Exactly solvable pieces for the spin-1/2 Heisenberg model on the frustrated bilayer triangular lattice, J = (1, 1/2, 1)

Spins 1/2 sit on the infinite frustrated bilayer triangular lattice. Its 2D cell has two sites (A1, A2), and A1(1,0) is A1 shifted by (1,0) cells. Each cell's 13 bonds form three symmetry classes:
class 1, J₁ = 1: A1–A1(1,0), A1–A1(0,1), A1–A1(1,−1), A2–A2(1,0), A2–A2(0,1), A2–A2(1,−1) (in a layer, making separate nets)
class 2, J₂ = 1/2: A1–A2 (rungs, making dimers)
class 3, J₃ = 1: A1–A2(1,0), A1–A2(−1,0), A1–A2(0,1), A1–A2(0,−1), A1–A2(1,−1), A1–A2(−1,1) (diagonals between the layers, making a connected net)
H = Σ J Sᵢ·Sⱼ counts each bond once, with ħ = 1. Bound the ground-state energy per site, e.

Decimal bounds are rounded outwards (lower ones down, upper ones up). Gaps and percentages come from the printed numbers.

Let cₖ be the mean of ⟨S·S⟩ over class k. The classes have 3, 1/2 and 3 bonds per site, so e = 3c₁ + (1/4)c₂ + 3c₃. An operator inequality on a small piece, averaged over its symmetry copies, constrains c₁, c₂ and c₃ in any state. Minimizing e under such constraints gives a lower bound. A piece's sites are numbered as listed, and a sum of spins shares its letter with its quantum number.

Single bonds allow −3/4 ≤ c₁, c₂, c₃ ≤ 1/4, so e ≥ −75/16, with the optimum c = (−3/4, −3/4, −3/4).

Stars.
(a) On the twelve-arm star {A1, A1(1,0), A1(−1,0), A1(0,1), A1(0,−1), A2(1,0), A2(−1,0), A2(0,1), A2(0,−1), A1(1,−1), A1(−1,1), A2(1,−1), A2(−1,1)}, K = S₂+…+S₁₃ and T = S₁+K give S₁·K = (1/2)T(T+1) − (1/2)K(K+1) − 3/8, with minimum −7/2 at (K, T) = (6, 11/2) (next −3 at (5, 9/2), then −5/2 at (4, 7/2)). Its six class-1 and six class-3 bonds give 6c₁ + 6c₃ ≥ −7/2, which the last optimum's −9 violates.
(b) On the 13-arm star {A1, A2, A1(1,0), A1(−1,0), A1(0,1), A1(0,−1), A2(1,0), A2(−1,0), A2(0,1), A2(0,−1), A1(1,−1), A1(−1,1), A2(1,−1), A2(−1,1)}, K = S₂+…+S₁₄ and T = S₁+K give S₁·K = (1/2)T(T+1) − (1/2)K(K+1) − 3/8, with minimum −15/4 at (K, T) = (13/2, 6) (next −13/4 at (11/2, 5), then −11/4 at (9/2, 4)). Its six class-1, one class-2 and six class-3 bonds give 6c₁ + c₂ + 6c₃ ≥ −15/4, which the last optimum's −39/4 violates.
By (a) and (b), e = (1/4)(6c₁ + 6c₃) + (1/4)(6c₁ + c₂ + 6c₃) ≥ −7/8 − 15/16 = −29/16, now at c = (−1/4, −1/4, −1/3).

Simplices.
(c) On the triangle {A1, A1(1,0), A1(0,1)}, T = S₁+S₂+S₃ gives S₁·S₂ + S₁·S₃ + S₂·S₃ = (1/2)T(T+1) − 9/8, with minimum −3/4 at T = 1/2 (next 3/4 at 3/2). Its three bonds of class 1 give 3c₁ ≥ −3/4, which the last optimum's −3/4 just meets.
(d) The triangle {A1, A2(1,0), A2(0,1)} has the levels of (c). Its bonds 2–3 (class 1) and 1–2, 1–3 (class 3) give c₁ + 2c₃ ≥ −3/4, which the last optimum's −11/12 violates.
(e) On the 5-site simplex {A1, A2, A1(1,0), A2(1,0), A2(0,1)}, T = S₁+…+S₅ gives (the sum of all pairs' products among S₁, S₂, S₃, S₄, S₅) = (1/2)T(T+1) − 15/8, with minimum −3/2 at T = 1/2 (next 0 at 3/2, then 5/2 at 5/2). Its bonds 1–3, 2–4, 2–5, 4–5 (class 1), 1–2, 3–4 (class 2) and 1–4, 1–5, 2–3, 3–5 (class 3) give 4c₁ + 2c₂ + 4c₃ ≥ −3/2, which the last optimum's −17/6 violates.
By (c), (d) and (e), e = (5/12)(3c₁) + (5/4)(c₁ + 2c₃) + (1/8)(4c₁ + 2c₂ + 4c₃) ≥ −5/16 − 15/16 − 3/16 = −23/16, now at c = (−1/4, 1/4, −1/4).

Complete multipartite pieces.
(f) On the complete multipartite graph of 1 + 1 + 1 + 1 + 3 sites {A1(1,0), A1(0,1), A2(1,0), A2(0,1), A1, A2, A1(1,1)}, K = S₅+S₆+S₇ and T = S₁+S₂+S₃+S₄+K give (the sum of all pairs' products among S₁, S₂, S₃, S₄, K) = (1/2)T(T+1) − (1/2)K(K+1) − 3/2, with minimum −3 at (K, T) = (3/2, 1/2) (next −3/2 at (1/2, 1/2) and (3/2, 3/2), then 0 at (1/2, 3/2)). Its eight class-1, two class-2 and eight class-3 bonds give 8c₁ + 2c₂ + 8c₃ ≥ −3, which the last optimum's −7/2 violates.
By c₂ ≤ 1/4 and (f), e = (1/2)(−c₂) + (3/8)(8c₁ + 2c₂ + 8c₃) ≥ −1/8 − 9/8 = −5/4, now at c = (−1/8, 1/4, −5/16).

Pieces with weighted inner bonds.
(g) On the 6-site piece {A1, A1(1,0), A1(0,1), A2(0,1), A1(1,−1), A2(1,−1)}, K = S₁+S₂, L = S₃+S₄+S₅+S₆ and T = K+L give K·L + 3S₁·S₂ = (1/2)T(T+1) − (1/2)L(L+1) + K(K+1) − 9/4, with minimum −9/4 at (K, L, T) = (0, 0, 0), (0, 1, 1), (0, 2, 2) and (1, 2, 1) (next −5/4 at (1, 1, 0)). Its bonds 1–2, 1–3, 1–5, 2–3, 2–5 (class 1) and 1–4, 1–6, 2–4, 2–6 (class 3), counted with their weights, give 7c₁ + 4c₃ ≥ −9/4, which the last optimum's −17/8 satisfies.
(h) The 6-site piece {A1, A2(1,0), A1(0,1), A2(0,1), A1(1,−1), A2(1,−1)} has the levels of (g). Its bonds 1–3, 1–5, 2–4, 2–6 (class 1) and 1–2, 1–4, 1–6, 2–3, 2–5 (class 3), counted with their weights, give 4c₁ + 7c₃ ≥ −9/4, which the last optimum's −43/16 violates.
(i) On the 8-site piece {A1, A1(1,0), A2, A2(1,0), A1(0,1), A2(0,1), A1(1,−1), A2(1,−1)}, K = S₁+S₂, L = S₅+S₆, M = S₇+S₈, N = L+M, P = S₃+S₄+N and T = K+P give 2K·P + S₃·S₄ + S₃·N + S₄·N + S₇·S₈ + S₅·S₆ + 4S₁·S₂ = T(T+1) − (1/2)P(P+1) − (1/2)N(N+1) + (1/2)M(M+1) + (1/2)L(L+1) + K(K+1) − 21/4, with minimum −21/4 at (K, L, M, N, P, T) = (0, 0, 0, 0, 0, 0), (0, 0, 1, 1, 0, 0), (0, 1, 1, 2, 1, 1), (1, 1, 1, 2, 1, 0) and (1, 1, 1, 2, 2, 1) (next −17/4), up to swapping like groups of sites. Its ten class-1, four class-2 and ten class-3 bonds, counted with their weights, give 17c₁ + 6c₂ + 16c₃ ≥ −21/4, which the last optimum's −45/8 violates.
By (g), (h) and (i), e = (161/792)(7c₁ + 4c₃) + (43/198)(4c₁ + 7c₃) + (1/24)(17c₁ + 6c₂ + 16c₃) ≥ −161/352 − 43/88 − 7/32 = −205/176, now at c = (−9/44, 1/4, −9/44).

Trial states give upper bounds.
Point the spins in a plane, with A1 at 0°, A2 at 0°, and turn them by 120° and 240° per cell along the two axes. Then c₁ = (1/4)cos 120°, c₂ = (1/4)cos 0° and c₃ = (1/4)cos 120°, so e ≤ −11/16 = −0.6875.
Put the whole cell up, reversing with each step along the second axis. Then 4 of 6, 0 of 1 and 4 of 6 bonds are antiparallel, so c = (−1/12, 1/4, −1/12) and e ≤ −7/16 = −0.4375.
On each antiparallel bond, with i up and j down, now apply exp(−2iθ SˣᵢSʸⱼ), and write s = sin θ, u = cos θ. These gates commute, and a partner of spin S shortens a site's mean spin by u^(2S). Summing 2S over a site's partners gives m = 8. With g = uᵐ⁻¹, a gated bond's ⟨S·S⟩ is multiplied by gᵢgⱼ + s(gᵢ + gⱼ), and any other's by u^(2S) for each partner that its ends don't share:
  c₁ = (1/12)u⁸ − (1/6)u¹⁴ − (1/3)su⁷
  c₂ = 1/4
  c₃ = (1/12)u⁸ − (1/6)u¹⁴ − (1/3)su⁷
At s = 0.18, c ≈ (−0.11277, 0.25, −0.11277) and e ≤ −0.6141.

Each row keeps the pieces above it, except in the last column. Gaps run from the exact fractions above to the −11/16 of the coplanar state, relative to its magnitude.
pieces added | inequalities kept for these pieces (the strongest for each left side) | e ≥ | gap | e ≥ from these and single bonds
single bonds | 6 | −4.6875 | 582% | −4.6875
stars | 13 | −1.8125 | 164% | −1.8125
simplices | 6 | −1.4375 | 109% | −1.4375
complete multipartite pieces | 36 | −1.2500 | 82% | −1.2500
pieces with weighted inner bonds | 822 | −1.1648 | 69% | −1.1648
Of the inequalities kept in all rows together, 868 aren't printed above, as no bound in the table needs them.

So −1.1648 ≤ e ≤ −0.6875. The coplanar state, with c = (−1/8, 1/4, −1/8), leaves slack 7/8 in (g), 7/8 in (h) and 21/8 in (i). Multiplied by 161/792, 43/198 and 1/24, that is 37%, 40% and 23% of the gap of 21/44. With e ≤ −11/16, the inequalities above force c₁ ≥ −0.250; c₂ ≥ −0.350; −0.465 ≤ c₃ ≤ 0.045.